H₄³⁺ as a long rectangle, lowest π state: a lower bound from the local energy of a combination of Slater functions

An electron moves around these fixed nuclei, with positions (x, y, z) in bohr:
  1: charge 1 at (2.8, 1.4, 0)
  2: charge 1 at (2.8, −1.4, 0)
  3: charge 1 at (−2.8, 1.4, 0)
  4: charge 1 at (−2.8, −1.4, 0)
E is the lowest level that is odd in z. In atomic units, without the constant repulsion between the nuclei, H = −∇²/2 + V, where V is the sum over the nuclei of −(charge)/(distance from the nucleus). The lowest such state is χ = z times a positive function, as it has no nodes beyond those that its symmetry forces. Since ∇²χ = 0, ∇²(χf) = χΔf, where Δf = ∇²f + 2∇χ·∇f/χ.
A variational calculation with many Gaussians gives E ≈ −0.7677 (computed). The task is to prove a lower bound without a basis set.

Terms that are alike share a coefficient, and are written as sums:
  Σ is over all the nuclei
  Σ_K is over the pairs (1, 2) and (3, 4), 2.8 apart
  Σ_L is over the pairs (1, 3) and (2, 4), 5.6 apart
  Σ_M is over the pairs (1, 4) and (2, 3), 6.3 apart
Inside a sum, a is the electron's distance from the first nucleus and b from the second. So |∇a| = 1 and Δa = 4/a, and c = ∇a·∇b is the cosine of the angle between the directions to the two nuclei. Also r² = x² + y² + z².

For a positive function P, which may have cusps but no kink across a surface, the local energy of φ = χP is
  W = Hφ/φ = V − ΔP/(2P).
For any state ψ of this symmetry, integration by parts gives ⟨ψ|H − W|ψ⟩ = ∫|∇ψ − ψ∇φ/φ|²/2 ≥ 0, so E ≥ inf W (Barta's inequality). If P is a linear combination of fixed functions, W ≥ a given bound is one linear constraint on the coefficients for each point, so the best bound comes from linear programs, and needs no integrals. Only a few constraints are active. Adding a multiple of f to P changes W at the rate ((V − W)f − Δf/2)/P. The sum of these rates, weighted by the active constraints' Lagrange multipliers, is the rate at which the best bound starts to change, so it gives the coefficient's sign. The exception is an f that outgrows P far away, as a negative coefficient would then make P negative. Limits are for ε → 0⁺. Where W diverges, the constraint is that its leading coefficient is not negative, and the rates are those of that coefficient. The rates use the printed coefficients. Multipliers and optimized values are only computed. The multipliers add up to 1, apart from those where W diverges, and negligible ones are left out. “Proved” means that P > 0 and W ≥ the bound were verified for all configurations by interval arithmetic on boxes, with 1/r as a coordinate far away, and with each pole bounded through its coefficient. Proved bounds are rounded down, and the gaps and their percentages come from the bounds and E as printed.

Far away, W tends to −k²/2 if P falls off as exp(−kr), so the bound can only approach E if k ≤ √(−2E) ≈ 1.24. Start with equal orbitals on all the nuclei, P = Σ(exp(−1.1a)). At a nucleus, W has a pole with coefficient 2.2/P minus the charge. For one nucleus of each kind:
  nucleus 1: P ≈ 1.049, coefficient 1.097
No pole is negative, and E ≥ −1.18 is proved, which leaves a gap of 0.41 to the computed E. W is lowest at (0, 0, 0), 3.1 from nuclei 1, 2, 3 and 4, which is constraint (1).

Each new term comes from a scan of simple ones, with exponents and constants sized from the variational calculation. Every candidate in turn is added, with all the coefficients roughly optimized, and is set aside if that fails or makes them very large. One of the rest is picked by how close its bound comes to the computed E, with a penalty for a long formula. The other candidates shown are sampled afterwards, favouring those that gain, but leaving out any that beat it or nearly tie. Pairs of the candidates shown are tried too, though some may be skipped. A pair is kept only if it looks clearly better than those tried that include the term picked and have no tiny coefficient. The search also tries dropping a term that it added earlier. These tries are reported only when they are adopted.

Round 1. About 70 candidates are tried for a term βf, including these:
  f = Σ_M((a + b)² exp(−0.55a − 0.55b)), Δf = Σ_M((8(a + b)/a − 2.2(a + b)²/a + 8(a + b)/b − 2.2(a + b)²/b + 4(1 + c) − 4.4(1 + c)(a + b) + 0.605(1 + c)(a + b)²) exp(−0.55a − 0.55b)). It outgrows P far away, so β ≥ 0.
  f = Σ_K(ab exp(−1.5a − 1.5b)), Δf = Σ_K((4a/b + 4b/a − 9a − 9b + 2c + 4.5ab − 3ac − 3bc + 4.5abc) exp(−1.5a − 1.5b)).
  f = Σ_M(exp(−0.55a − 0.55b)), Δf = Σ_M((−2.2/a − 2.2/b + 0.605(1 + c)) exp(−0.55a − 0.55b)).
  f = Σ_K(ab exp(−a − b)), Δf = Σ_K((4a/b + 4b/a − 6a − 6b + 2c + 2ab − 2ac − 2bc + 2abc) exp(−a − b)).
With all the coefficients optimized again:
  f | rate at (1) | best β | bound
  Σ_M((a + b)² exp(−0.55a − 0.55b)) | 3.9 | 0.10 | −1.06
  Σ_K(ab exp(−1.5a − 1.5b)) | −0.0092 | −2.3 | −1.16
  Σ_M(exp(−0.55a − 0.55b)) | 0.30 | 3.4 | −0.88
  Σ_K(ab exp(−a − b)) | 0.039 | 3.3 | −1.11
Keep Σ_M(exp(−0.55a − 0.55b)), so that P = Σ(exp(−1.1a)) + β Σ_M(exp(−0.55a − 0.55b)).
With β = 3, E ≥ −0.878 is proved, which leaves a gap of 0.11.
At the optimum, the active constraint is:
  (1) (2.2, 0, 0), 1.5 from nuclei 1 and 2: multiplier 1

Round 2. About 70 candidates are tried for a term γf, including these:
  f = Σ_M(b² exp(−1.1a) + a² exp(−1.1b)), Δf = Σ_M((10 − 4.4b²/a + 1.21b² − 4.4bc) exp(−1.1a) + (10 − 4.4a²/b + 1.21a² − 4.4ac) exp(−1.1b)). It outgrows P far away, so γ ≥ 0.
  f = Σ_K(b² exp(−1.1a) + a² exp(−1.1b)), Δf = Σ_K((10 − 4.4b²/a + 1.21b² − 4.4bc) exp(−1.1a) + (10 − 4.4a²/b + 1.21a² − 4.4ac) exp(−1.1b)). It outgrows P far away, so γ ≥ 0.
  f = Σ_K((a² − b²) exp(−2a) + (b² − a²) exp(−2b)), Δf = Σ_K((−16a + 8b²/a + 4a² − 4b² + 8bc) exp(−2a) + (8a²/b − 16b − 4a² + 8ac + 4b²) exp(−2b)).
  f = Σ_K(exp(−0.55a − 0.55b)), Δf = Σ_K((−2.2/a − 2.2/b + 0.605(1 + c)) exp(−0.55a − 0.55b)).
With all the coefficients optimized again:
  f | rate at (1) | best γ | bound
  Σ_M(b² exp(−1.1a) + a² exp(−1.1b)) | −8.4 | no gain (meaning under about 1% of what is left to gain)
  Σ_K(b² exp(−1.1a) + a² exp(−1.1b)) | −5.4 | no gain
  Σ_K((a² − b²) exp(−2a) + (b² − a²) exp(−2b)) | 1.8 | 0.047 | −0.840
  Σ_K(exp(−0.55a − 0.55b)) | 0.18 | 3.8 | −0.806
Keep Σ_K(exp(−0.55a − 0.55b)), so that P = Σ(exp(−1.1a)) + β Σ_M(exp(−0.55a − 0.55b)) + γ Σ_K(exp(−0.55a − 0.55b)).
With γ = 4 and β = 28, E ≥ −0.807 is proved, which leaves a gap of 0.039.
At the optimum, the active constraints are:
  (1) (1.4, 4, 0), 3.0 from nucleus 1: multiplier 0.63
  (2) (3.2, 0, 2.6), 3.0 from nuclei 1 and 2: multiplier 0.37

Round 3. So far k = 1.1. Try other values in P = Σ(exp(−ka)) + β Σ_M(exp(−0.5ka − 0.5kb)) + γ Σ_K(exp(−0.5ka − 0.5kb)), optimizing the coefficients for each:
  k = 0.89: −0.858
  k = 0.99: −0.803
  k = 1: −0.800
  k = 1.1: −0.806
  k = 1.2: −0.855
Keep k = 1, so that P = Σ(exp(−a)) + β Σ_M(exp(−0.5a − 0.5b)) + γ Σ_K(exp(−0.5a − 0.5b)).
With γ = 4.6 and β = 22, E ≥ −0.801 is proved, which leaves a gap of 0.033.
At the optimum, the active constraints are:
  (1) (1.2, 2.6, 0), 2.0 from nucleus 1: multiplier 0.62
  (2) (2.2, 0, 1.4), 2.1 from nuclei 1 and 2: multiplier 0.38

Round 4. About 60 candidates are tried for a term δf, including these:
  f = Σ(a exp(−3a)), Δf = Σ((4/a − 18 + 9a) exp(−3a)).
  f = z² exp(−√(20 + r²))/(20 + r²), Δf = (6/(20 + r²) − 9z²/((20 + r²)√(20 + r²)) − 18z²/(20 + r²)² + r²z²/(20 + r²)² + 5r²z²/((20 + r²)²√(20 + r²)) + 8r²z²/(20 + r²)³) exp(−√(20 + r²)).
  f = Σ_K(exp(−b)/(10 + a) + exp(−a)/(10 + b)), Δf = Σ_K((−4/(a(10 + b)) + 1/(10 + b) − 4/(b(10 + b)²) + 2c/(10 + b)² + 2/(10 + b)³) exp(−a) + (−4/(b(10 + a)) + 1/(10 + a) − 4/(a(10 + a)²) + 2c/(10 + a)² + 2/(10 + a)³) exp(−b)).
  f = Σ_K((a − b)² exp(−0.5a − 0.5b)), Δf = Σ_K((8(a − b)/a − 2(a − b)²/a − 8(a − b)/b − 2(a − b)²/b + 4(1 − c) + 0.5(1 + c)(a − b)²) exp(−0.5a − 0.5b)).
  f = Σ_L(ab exp(−a − b)), Δf = Σ_L((4a/b + 4b/a − 6a − 6b + 2c + 2ab − 2ac − 2bc + 2abc) exp(−a − b)).
  f = Σ_M(exp(−a − b)), Δf = Σ_M((−4/a − 4/b + 2 + 2c) exp(−a − b)).
  f = Σ_L(ab exp(−0.5a − 0.5b)), Δf = Σ_L((4a/b + 4b/a − 3a − 3b + 2c + 0.5ab − ac − bc + 0.5abc) exp(−0.5a − 0.5b)). It outgrows P far away, so δ ≥ 0.
With all the coefficients optimized again:
  f | rates at (1), (2) | weighted sum | best δ | bound
  Σ(a exp(−3a)) | −0.0036, −0.0050 | −0.0041 | −0.82 | −0.797
  z² exp(−√(20 + r²))/(20 + r²) | −0.00044, −0.00025 | −0.00037 | −43 | −0.787
  Σ_K(exp(−b)/(10 + a) + exp(−a)/(10 + b)) | 0.000147, −0.000271 | −0.000012 | no gain
  Σ_K((a − b)² exp(−0.5a − 0.5b)) | 0.058, −0.12 | −0.0096 | −0.11 | −0.799
  Σ_L(ab exp(−a − b)) | 0.0065, −0.00068 | 0.0038 | 4.8 | −0.792
  Σ_M(exp(−a − b)) | 0.0000033, 0.000043 | 0.000018 | no gain
  Σ_L(ab exp(−0.5a − 0.5b)) | −0.060, −0.089 | −0.071 | no gain
Keep z² exp(−√(20 + r²))/(20 + r²), so that P = Σ(exp(−a)) + β Σ_M(exp(−0.5a − 0.5b)) + γ Σ_K(exp(−0.5a − 0.5b)) + δz² exp(−√(20 + r²))/(20 + r²).
With δ = −40, γ = 5.3 and β = 22, E ≥ −0.7875 is proved, which leaves a gap of 0.020.
At the optimum, the active constraints are:
  (1) (2.2, 0, 1.8), 2.4 from nuclei 1 and 2: multiplier 0.48
  (2) (1.5, 2.6, 0), 1.8 from nucleus 1: multiplier 0.35
  (3) (0, 0, 4.1), 5.2 from nuclei 1, 2, 3 and 4: multiplier 0.17

Round 5. About 60 candidates are tried for a term ηf, including these:
  f = Σ(exp(−a)/(3 + a)), Δf = Σ((−4/(a(3 + a)) + 1/(3 + a) − 4/(a(3 + a)²) + 2/(3 + a)² + 2/(3 + a)³) exp(−a)).
  f = Σ_L((a − b) exp(−a) + (b − a) exp(−b)), Δf = Σ_L((4/a − 4/b − 6 + 4b/a + a − b + 2c) exp(−a) + (−4/a + 4/b − 6 + 4a/b − a + b + 2c) exp(−b)).
  f = Σ_M((a − b)² exp(−0.5a − 0.5b)), Δf = Σ_M((8(a − b)/a − 2(a − b)²/a − 8(a − b)/b − 2(a − b)²/b + 4(1 − c) + 0.5(1 + c)(a − b)²) exp(−0.5a − 0.5b)).
  f = Σ_K(ab exp(−a − b)).
  f = Σ_M(ab exp(−a − b)), Δf = Σ_M((4a/b + 4b/a − 6a − 6b + 2c + 2ab − 2ac − 2bc + 2abc) exp(−a − b)).
  f = y² exp(−√(20 + r²))/(20 + r²), Δf = (2/(20 + r²) − 9y²/((20 + r²)√(20 + r²)) − 18y²/(20 + r²)² + r²y²/(20 + r²)² + 5r²y²/((20 + r²)²√(20 + r²)) + 8r²y²/(20 + r²)³) exp(−√(20 + r²)).
  f = Σ_M(ab exp(−1.5a − 1.5b)), Δf = Σ_M((4a/b + 4b/a − 9a − 9b + 2c + 4.5ab − 3ac − 3bc + 4.5abc) exp(−1.5a − 1.5b)).
With all the coefficients optimized again:
  f | rates at (1), (2), (3) | weighted sum | best η | bound
  Σ(exp(−a)/(3 + a)) | −0.0036, 0.0041, −0.0018 | −0.00060 | −1.3 | −0.7868
  Σ_L((a − b) exp(−a) + (b − a) exp(−b)) | 0.069, 0.055, 0.046 | 0.060 | 0.075 | −0.7832
  Σ_M((a − b)² exp(−0.5a − 0.5b)) | 0.011, 0.081, −0.058 | 0.024 | 0.63 | −0.7819
  Σ_K(ab exp(−a − b)) | 0.0093, −0.0013, −0.0032 | 0.0035 | 1.4 | −0.7834
  Σ_M(ab exp(−a − b)) | 0.00019, −0.000042, −0.00088 | −0.000073 | no gain
  y² exp(−√(20 + r²))/(20 + r²) | −0.000114, 0.000207, −0.000214 | −0.000019 | no gain
  Σ_M(ab exp(−1.5a − 1.5b)) | −0.000023, −0.000020, −0.000038 | −0.000025 | −51 | −0.7866
Keep Σ_M((a − b)² exp(−0.5a − 0.5b)), so that P = Σ(exp(−a)) + β Σ_M(exp(−0.5a − 0.5b)) + γ Σ_K(exp(−0.5a − 0.5b)) + δz² exp(−√(20 + r²))/(20 + r²) + η Σ_M((a − b)² exp(−0.5a − 0.5b)).
With η = 0.6, δ = −70, γ = 11.7 and β = 54.4, E ≥ −0.7822 is proved, which leaves a gap of 0.015.
At the optimum, the active constraints are:
  (1) (2.1, 0, 1.9), 2.5 from nuclei 1 and 2: multiplier 0.6
  (2) (0, 0, 3.4), 4.6 from nuclei 1, 2, 3 and 4: multiplier 0.2
  (3) (0.3, 2.7, 0), 2.8 from nucleus 1: multiplier 0.1
  (4) (3.1, 2.6, 0), 1.2 from nucleus 1: multiplier 0.1

Round 6. About 60 candidates are tried for a term ζf, including these:
  f = Σ_K((a − b)² exp(−0.5a − 0.5b)).
  f = Σ(a exp(−2a)), Δf = Σ((4/a − 12 + 4a) exp(−2a)).
  f = Σ_M(ab exp(−0.5a − 0.5b)), Δf = Σ_M((4a/b + 4b/a − 3a − 3b + 2c + 0.5ab − ac − bc + 0.5abc) exp(−0.5a − 0.5b)). It outgrows P far away, so ζ ≥ 0.
  f = Σ_L((a − b) exp(−a) + (b − a) exp(−b)).
  f = Σ_L(ab exp(−0.5a − 0.5b)). It outgrows P far away, so ζ ≥ 0.
  f = Σ_K(ab exp(−a − b)).
  f = Σ_K(exp(−0.5a − 0.5b)/(a + b)), Δf = Σ_K((−2/(a(a + b)) − 2/(b(a + b)) + 0.5(1 + c)/(a + b) − 4/(a(a + b)²) − 4/(b(a + b)²) + 2(1 + c)/(a + b)² + 4(1 + c)/(a + b)³) exp(−0.5a − 0.5b)).
With all the coefficients optimized again:
  f | rates at (1), (2), (3), (4) | weighted sum | best ζ | bound
  Σ_K((a − b)² exp(−0.5a − 0.5b)) | −0.032, −0.0058, −0.00022, 0.16 | −0.0044 | −0.17 | −0.7808
  Σ(a exp(−2a)) | −0.0031, −0.0013, −0.0028, 0.036 | 0.0012 | 0.32 | −0.7816
  Σ_M(ab exp(−0.5a − 0.5b)) | −0.023, 0.041, −0.0045, −0.058 | −0.012 | no gain
  Σ_L((a − b) exp(−a) + (b − a) exp(−b)) | 0.031, 0.023, 0.063, −0.34 | −0.0045 | no gain
  Σ_L(ab exp(−0.5a − 0.5b)) | −0.024, 0.036, −0.00038, −0.069 | −0.014 | no gain
  Σ_K(ab exp(−a − b)) | 0.0031, −0.0016, −0.0017, 0.00013 | 0.0014 | 1.7 | −0.7797
  Σ_K(exp(−0.5a − 0.5b)/(a + b)) | 0.000024, −0.00043, −0.00065, −0.00075 | −0.00021 | −2.9 | −0.7815
Keep Σ_K(ab exp(−a − b)), so that P = Σ(exp(−a)) + β Σ_M(exp(−0.5a − 0.5b)) + γ Σ_K(exp(−0.5a − 0.5b)) + δz² exp(−√(20 + r²))/(20 + r²) + η Σ_M((a − b)² exp(−0.5a − 0.5b)) + ζ Σ_K(ab exp(−a − b)).
With ζ = 1.7, η = 0.5, δ = −60, γ = 9 and β = 49.4, E ≥ −0.7798 is proved, which leaves a gap of 0.012.
At the optimum, the active constraints are:
  (1) (2.1, 0, 2.2), 2.7 from nuclei 1 and 2: multiplier 0.71
  (2) (0, 0, 3.4), 4.6 from nuclei 1, 2, 3 and 4: multiplier 0.14
  (3) (0.8, 2.8, 0), 2.4 from nucleus 1: multiplier 0.12
  (4) (3.3, 1.5, 0), 0.51 from nucleus 1: multiplier 0.03

Round 7. About 60 candidates are tried for a term κf, including these:
  f = Σ_M((a² − b²) exp(−2a) + (b² − a²) exp(−2b)), Δf = Σ_M((−16a + 8b²/a + 4a² − 4b² + 8bc) exp(−2a) + (8a²/b − 16b − 4a² + 8ac + 4b²) exp(−2b)).
  f = x² exp(−√(10 + r²))/(10 + r²), Δf = (2/(10 + r²) − 9x²/((10 + r²)√(10 + r²)) − 18x²/(10 + r²)² + r²x²/(10 + r²)² + 5r²x²/((10 + r²)²√(10 + r²)) + 8r²x²/(10 + r²)³) exp(−√(10 + r²)).
  f = Σ_L((a² − b²) exp(−2a) + (b² − a²) exp(−2b)), Δf = Σ_L((−16a + 8b²/a + 4a² − 4b² + 8bc) exp(−2a) + (8a²/b − 16b − 4a² + 8ac + 4b²) exp(−2b)).
  f = Σ_L(exp(−a − b)), Δf = Σ_L((−4/a − 4/b + 2 + 2c) exp(−a − b)).
  f = Σ_K(ab exp(−0.5a − 0.5b)), Δf = Σ_K((4a/b + 4b/a − 3a − 3b + 2c + 0.5ab − ac − bc + 0.5abc) exp(−0.5a − 0.5b)). It outgrows P far away, so κ ≥ 0.
  f = exp(−2√(10 + r²)), Δf = (4r²/(10 + r²) + 2r²/((10 + r²)√(10 + r²)) − 10/√(10 + r²)) exp(−2√(10 + r²)).
  f = Σ_L(exp(−0.8a − 0.2b) + exp(−0.2a − 0.8b)), Δf = Σ_L((−3.2/a − 0.8/b + 0.04(17 + 8c)) exp(−0.8a − 0.2b) + (−0.8/a − 3.2/b + 0.04(17 + 8c)) exp(−0.2a − 0.8b)).
With all the coefficients optimized again:
  f | rates at (1), (2), (3), (4) | weighted sum | best κ | bound
  Σ_M((a² − b²) exp(−2a) + (b² − a²) exp(−2b)) | 0.11, 0.0059, 0.10, −16 | −0.39 | −0.026 | −0.7782
  x² exp(−√(10 + r²))/(10 + r²) | 0.00037, −0.00040, −0.00020, −0.0010 | 0.00015 | 5.0 | −0.7793
  Σ_L((a² − b²) exp(−2a) + (b² − a²) exp(−2b)) | 0.091, 0.0047, 0.086, −13 | −0.31 | −0.027 | −0.7783
  Σ_L(exp(−a − b)) | −0.000092, −0.000084, 0.00049, 0.000091 | −0.000016 | no gain
  Σ_K(ab exp(−0.5a − 0.5b)) | −0.015, 0.023, −0.020, −0.39 | −0.022 | no gain
  exp(−2√(10 + r²)) | −0.000015, −0.000016, −0.000012, −0.000029 | −0.000015 | −130 | −0.7777
  Σ_L(exp(−0.8a − 0.2b) + exp(−0.2a − 0.8b)) | −0.0024, −0.0013, 0.0055, 0.024 | −0.00051 | no gain
Keep exp(−2√(10 + r²)), so that P = Σ(exp(−a)) + β Σ_M(exp(−0.5a − 0.5b)) + γ Σ_K(exp(−0.5a − 0.5b)) + δz² exp(−√(20 + r²))/(20 + r²) + η Σ_M((a − b)² exp(−0.5a − 0.5b)) + ζ Σ_K(ab exp(−a − b)) + κ exp(−2√(10 + r²)).
With κ = −130, ζ = 1.7, η = 0.45, δ = −60, γ = 8.4 and β = 47.6, E ≥ −0.7779 is proved, which leaves a gap of 0.010.

In all, P = Σ(exp(−a)) + 47.6 Σ_M(exp(−0.5a − 0.5b)) + 8.4 Σ_K(exp(−0.5a − 0.5b)) − 60z² exp(−√(20 + r²))/(20 + r²) + 0.45 Σ_M((a − b)² exp(−0.5a − 0.5b)) + 1.7 Σ_K(ab exp(−a − b)) − 130 exp(−2√(10 + r²))
gives E ≥ −0.7779. The gap is 1.3% of the binding energy, −E.